Handy–Bessis bounds for a symmetric top in the potential −8 cos²θ + 20 cos⁴θ − 3 cos⁶θ, with M = 1 and K = −1

A symmetric top, whose axis is at an angle θ to a field, has H = J² + V with V = −8 cos²θ + 20 cos⁴θ − 3 cos⁶θ. Energies are in units of the rotational constant B, and leave out the constant (A − B)K². The angular momentum is M = 1 about the field and K = −1 about the axis, and J is not truncated. Bound the lowest level of this sector, E₀.

Bounds, including derived ones, are rounded outwards (lower ones down, upper ones up). Widths and widening factors come from the printed numbers, and keep two significant digits.

Let z = cos θ, with a prime for d/dz. The lowest state has no node, so μₜ = ∫zᵗ Gψ dz, with G = (1 − z), are the moments of a positive measure. For a test function Gh, (H − E)Gh = GR with
  R = (z² − 1)h″ + (4z + 2)h′ + (−3z⁶ + 20z⁴ − 8z² + 2 − E)h.
At E = E₀, ∫GRψ dz = 0. Taking h = zᵗ gives
  −3μₜ₊₆ + 20μₜ₊₄ − 8μₜ₊₂ + [(t + 1)(t + 2) − E]μₜ + 2tμₜ₋₁ − t(t − 1)μₜ₋₂ = 0
With μ₀ = 1, in terms of E, μ₁, μ₂, μ₃, μ₄ and μ₅,
  μ₆ = (2 − E − 8μ₂ + 20μ₄)/3
  μ₇ = (2 + 6μ₁ − Eμ₁ − 8μ₃ + 20μ₅)/3
  μ₈ = (34 − 20E + 12μ₁ − 124μ₂ − 3Eμ₂ + 376μ₄)/9
  μ₉ = (40 + 102μ₁ − 20Eμ₁ + 18μ₂ − 100μ₃ − 3Eμ₃ + 376μ₅)/9

Their Hankel matrix must be positive, also when weighted by 1 − z². For instance,
  μ₄μ₆ − μ₅² = (2μ₄ − Eμ₄ − 8μ₂μ₄ + 20μ₄² − 3μ₅²)/3 ≥ 0
Where that fails, some h has R > 0, which the integral above forbids at E₀. At E = 1.4,
  h = −z² + 2z + 6
  h′ = −2z + 2
  h″ = −2
  R = 3z⁸ − 6z⁷ − 38z⁶ + 40z⁵ + 128z⁴ − 16z³ − 58.6z² + 5.2z + 9.6
R is positive for −1 < z < 1, with minimum 0.43 at z ≈ −0.540. As h > 0 too, the local energy E + R/h exceeds E, and E₀ > 1.4 (Barta).
At E = 2.594,
  h = z⁶ − z⁵ − 3.2z⁴ + z³ + 0.1z² + 1.73z + 5.44
  h′ = 6z⁵ − 5z⁴ − 12.8z³ + 3z² + 0.2z + 1.73
  h″ = 30z⁴ − 20z³ − 38.4z² + 6z + 0.2
  R = −3z¹² + 3z¹¹ + 29.6z¹⁰ − 23z⁹ − 72.3z⁸ + 22.81z⁷ + 64.686z⁶ − 0.806z⁵ − 19.6992z⁴ − 2.034z³ + 1.8206z² + 0.29238z + 0.02864
R is positive for −1 < z < 1, with minimum 0.0063 at z ≈ −0.527. Also h > 0, so E₀ > 2.594.
At E = 4,
  h = z² − 1.3
  h′ = 2z
  h″ = 2
  R = −3z⁸ + 23.9z⁶ − 34z⁴ + 18.4z² + 4z + 0.6
R is positive for −1 < z < 1, with minimum 0.38 at z ≈ −0.114. Here h < 0, so the local energy E + R/h is below E, and E₀ < 4.
At E = 2.626,
  h = −z⁶ + 1.3z⁵ + 3.67z⁴ − 1.15z³ − 0.06z² − 1.96z − 6.2
  h′ = −6z⁵ + 6.5z⁴ + 14.68z³ − 3.45z² − 0.12z − 1.96
  h″ = −30z⁴ + 26z³ + 44.04z² − 6.9z − 0.12
  R = 3z¹² − 3.9z¹¹ − 31.01z¹⁰ + 29.45z⁹ + 81.58z⁸ − 27.52z⁷ − 65.334z⁶ + 9.1862z⁵ + 19.94258z⁴ − 0.9401z³ − 1.90244z² + 0.04696z + 0.0812
R is positive for −1 < z < 1, with minimum 0.014 at z ≈ −0.730. Here h < 0, so the local energy E + R/h is below E, and E₀ < 2.626.
The table has the best bounds found as more moments are used, each with an exactly checked h. Diagonalization guides the search for E. The interval's width is relative to the first excitation energy in this sector, E₁ − E₀ ≈ 4.90.

moments up to | matrix size | E₀ | width | seconds
z⁶ | 4 | [1.1, 11.1] | 2.0 | 0.03
z⁸ | 5 | [1.7, 3.5] | 0.37 | 0.03
z¹⁰ | 6 | [2.19, 3.10] | 0.19 | 0.03
z¹² | 7 | [2.598, 2.622] | 0.0049 | 0.04
z¹⁴ | 8 | [2.598, 2.620] | 0.0045 | 0.05
z¹⁶ | 9 | [2.6089, 2.6103] | 2.9×10⁻⁴ | 0.07
z²⁰ | 11 | [2.609589, 2.609606] | 3.5×10⁻⁶ | 0.1
z²⁴ | 13 | [2.60959760, 2.60959769] | 1.8×10⁻⁸ | 0.2

With moments up to z¹²: leaving out the matrix weighted by 1 − z² widens the interval to [1.1, 82.4], by a factor of 3400.

E₀ is concave in the coefficient of z⁴ in V, with slope ⟨z⁴⟩. The same method gives E₀ ≥ 2.4951352 at 19 and E₀ ≥ 2.7149982 at 21. The chords to E₀ ≤ 2.60959769 at 20 put ⟨z⁴⟩ in [0.1054, 0.1145], and diagonalization gives 0.1097.

Perturbation theory about the free top multiplies its lowest state by 1 + h₁ + h₂ + …, with
  h₁ = (1374z − 354z² + 680z³ − 1635z⁴ − 42z⁵ + 140z⁶)/2520
Its partial sums, of the terms as rounded, compare with the best bounds on E₀ as follows.

order | energy term | sum | (sum − nearer bound)/(E₁ − E₀)
0 and 1 | 118/35 ≈ 3.3714 | 3.3714 | 0.16
2 | ≈ −1.1534 | 2.2180 | −0.080
3 | ≈ 0.4367 | 2.6547 | 0.0092
4 | ≈ 0.0649 | 2.7196 | 0.022
5 | ≈ −0.1853 | 2.5343 | −0.015
6 | ≈ 0.0570 | 2.5913 | −0.0037

Let E* be the lowest level for M = 2. With test functions (1 − z)^(3/2) (1 + z)^(1/2) h,
  R = (z² − 1)h″ + (6z + 2)h′ + (−3z⁶ + 20z⁴ − 8z² + 6 − E)h
  −3μₜ₊₆ + 20μₜ₊₄ − 8μₜ₊₂ + [(t + 2)(t + 3) − E]μₜ + 2tμₜ₋₁ − t(t − 1)μₜ₋₂ = 0
  μ₆ = (6 − E − 8μ₂ + 20μ₄)/3
  μ₇ = (2 + 12μ₁ − Eμ₁ − 8μ₃ + 20μ₅)/3
  μ₈ = (114 − 20E + 12μ₁ − 100μ₂ − 3Eμ₂ + 376μ₄)/9
At E = 5.7,
  h = −z⁴ + 10z³ + 5z² + 4z + 22.4
  h′ = −4z³ + 30z² + 10z + 4
  h″ = −12z² + 60z + 10
  R = 3z¹⁰ − 30z⁹ − 35z⁸ + 188z⁷ + 40.8z⁶ + 371.7z⁴ + 203z³ − 35.7z² − 14.8z + 4.72
R is positive for −1 < z < 1, with minimum 0.14 at z ≈ −0.505. Also h > 0, so E* > 5.7.
At E = 6.2,
  h = z⁴ − 0.3z³ − 0.2z − 2.5
  h′ = 4z³ − 0.9z² − 0.2
  h″ = 12z² − 1.8z
  R = −3z¹⁰ + 0.9z⁹ + 20z⁸ − 5.4z⁷ − 0.5z⁶ − 1.6z⁵ − 14.2z⁴ + 2.46z³ + 6.2z² + 0.64z + 0.1
R is positive for −1 < z < 1, with minimum 0.082 at z ≈ −0.660. Here h < 0, so the local energy E + R/h is below E, and E* < 6.2.
Moments up to z²⁴ put E* in [5.99700223, 5.99700226], and E* − E₀ in [3.38740454, 3.38740466].